Second-order bounds on the spin population of N in triplet NF

NF has a bond of 1.32 Å, with z pointing from N to F. Ĥ is the Coulomb Hamiltonian of 12 electrons (4 more are frozen) in 8 orbitals: 3σ² 4σ² 1π⁴ 5σ² 2π² of Hartree–Fock (ROHF) in cc-pVTZ, and the virtual combination closest to the STO-3G space. Its rounded integrals define a finite-basis problem, not the continuum one. Energies are in Eh, with totals counted from E(ROHF) = −153.827 Eh. The spin-averaged Fock levels are 3σ −1.690 (82% on F), 4σ −1.030 (60% on N), 1π −0.732 (94% on F), 5σ −0.674 (59% on N), 2π −0.189 (94% on N) and 6σ 0.459 (64% on N). Percentages are uncertified weights of orbitals on atoms and, below, of vectors in excitations i → a of the ROHF determinant (only the largest are listed).

ψ is the lowest of 96 ³A₂ states (in C₂v), and A is the spin population of N, n↑ − n↓ on that atom for the largest S_z. Operators are projected on these states. Atomic orbitals are the valence STO-3G functions, projected on the active orbitals and Löwdin-orthogonalized. Enclose ⟨A⟩ in ψ with a width quadratic in the error of the trial states φ: Ritz vectors in the Hartree–Fock determinant's Krylov spaces. A sharp floor under the second level may be used. Bounds are rounded outwards. Widths are taken from the printed bounds; other table entries, intermediate steps and diagnostics use unrounded values.

As exceptions, shares of the width and ratios quoted in the text come from the printed numbers. The bound s on the sine of φ's angle to ψ is rounded up.

The one-electron matrix of n↑ has the rounded eigenvalues 0 (×4), 1 (×4). Filling the unrounded ones from either end with 7 up spins and 5 down spins gives A₋ = −1 ≤ A ≤ A₊ = 3. The second ³A₂ level (88% 1π → 2π), rounded down, is β = 0.333. A verified Cholesky factorization of Ĥ − β plus a rank-one term proves that only ψ lies below it (this step needs the whole matrix, and is not timed below). Let E and a be the means in φ, r = (Ĥ − E)φ, σ = ‖r‖ and f = (A − a)φ. By Temple and Eckart, the sine of φ's angle to ψ is at most s = σ/√(σ² + (β − E)²).

For x ⊥ φ, subtracting [Ĥ, |x⟩⟨φ| − |φ⟩⟨x|] from A leaves ⟨A⟩ unchanged since ψ is an eigenstate (the hypervirial theorem). In φ, the mean becomes a′ = a − 2⟨r, x⟩ and the spread ρ = ‖f − Kx‖, where K is Ĥ − E projected off φ. Splitting ψ along and across φ then puts ⟨A⟩ between a′ ∓ 2sρ + s²(A∓ − a′ ∓ 2σ‖x‖), and solving Kx ≈ f removes the term linear in s.

Krylov 6 has E = −0.0484 and σ = 0.01880, so s = 0.01880/√(0.01880² + 0.3814²) ≈ 0.0493. It has a = 1.8764, ‖f‖ = 0.6402 and ⟨r, f⟩ = 0.00351. On f, K has mean 0.68012 and root mean square 0.79347, so the best multiple is x = (0.68012/0.79347²) f = 1.08 f, with ρ = 0.6402×√(1 − (0.68012/0.79347)²) ≈ 0.330. With x minimizing ρ among m vectors f, Kf, …:
m | ms | ρ | ‖x‖ | a′ | 2sρ | lower | upper
0 | – | 0.640 | 0 | 1.8764 | 0.0630 | 1.80 | 1.95
1 | 0.1 | 0.330 | 0.692 | 1.8688 | 0.0325 | 1.829 | 1.905
2 | 0.5 | 0.156 | 1.08 | 1.8632 | 0.0153 | 1.840 | 1.882
4 | 0.8 | 0.0657 | 1.20 | 1.8613 | 0.00647 | 1.847 | 1.871
8 | 1 | 0.00670 | 1.26 | 1.8597 | 0.000659 | 1.851 | 1.864
16 | 2 | 1.26×10⁻⁵ | 1.26 | 1.8596 | 1.24×10⁻⁶ | 1.8525 | 1.8625

At m = 8 the bounds are 1.8597 − 0.000659 − 0.00242×(2.860 + 0.047) and 1.8597 + 0.000659 + 0.00242×(1.140 + 0.047). The two terms in ρ are then 10% of the width, against 84% at m = 0. The last x is 55% 1π → 2π, 30% 5σ → 6σ and 5.0% 4σ → 6σ, and its largest contributions to a′ − a are −0.013 (1π → 2π) and −0.0031 (4σ → 6σ).

Diagonalization gives 1.859329, from which these errors are counted. Each row uses the first m within 15% of its best width, and the last column divides its width by 0.0160, the distance from ROHF's 1.8753 to the uncertified true 1.8593 (A₋ or A₊ marks a bound no better than that):
φ | dimension | σ | s | error of a | of the last a′ | width at m = 0 | m used | lower | upper | relative width
ROHF | 1 | 0.293 | 0.661 | 0.016 | 0.0039 | 3.2 | 4 | 0.2 | 2.8 | 160
Krylov 2 | 2 | 0.119 | 0.304 | 0.029 | 0.0045 | 1.2 | 8 | 1.56 | 2.01 | 28
Krylov 4 | 4 | 0.0381 | 0.0996 | 0.029 | 0.0017 | 0.30 | 8 | 1.830 | 1.876 | 2.9
Krylov 6 | 6 | 0.0188 | 0.0493 | 0.017 | 0.00028 | 0.15 | 8 | 1.851 | 1.864 | 0.81
Krylov 8 | 8 | 0.00873 | 0.0229 | 0.0058 | 1.1×10⁻⁵ | 0.062 | 16 | 1.8578 | 1.8600 | 0.14
Krylov 12 | 12 | 0.000680 | 0.00179 | 0.00037 | 9.3×10⁻⁸ | 0.0048 | 16 | 1.859320 | 1.859333 | 0.00081

From Krylov 2 to Krylov 12, s falls 170-fold, the plain width 250-fold and the corrected one 35000-fold. The ROHF value, 1.8753042, is first excluded by Krylov 6, and Krylov 12 proves that correlation in this space lowers ⟨A⟩ by 0.015971 to 0.015985. ⟨A⟩ is positive, as ROHF is the first to prove. Of the uncertified shift, −0.0160, changes of spin occupation (chiefly 1π +0.018, 2π −0.022 and 6σ +0.005) supply −0.0169. The other 0.0009 is off-diagonal, A_pq times the spin density matrix, with its largest terms from 1π–2π (4×0.242×(−0.0427) ≈ −0.041), 4σ–6σ (2×0.202×0.0651 ≈ 0.026) and 3σ–6σ (2×0.284×0.0176 ≈ 0.010).

Changing N–F from 1.32 Å, with new orbitals, Krylov 12 gives:
N–F | ROHF | range | s | m | ρ | a′ | lower | upper
1.10 Å | 1.748 | [−1, 3] | 0.00030 | 16 | 1.8×10⁻⁶ | 1.7185872 | 1.7185869 | 1.7185874
1.50 Å | 1.934 | [−1, 3] | 0.0048 | 16 | 3.4×10⁻⁵ | 1.959194 | 1.959126 | 1.959218
1.80 Å | 1.978 | [−1, 3] | 0.017 | 16 | 0.00014 | 2.1321 | 2.1313 | 2.1324
2.10 Å | 1.993 | [−1, 3] | 0.051 | 16 | 0.00018 | 2.304 | 2.295 | 2.306

So ⟨A⟩ rises at each step from 1.10 Å to 2.10 Å.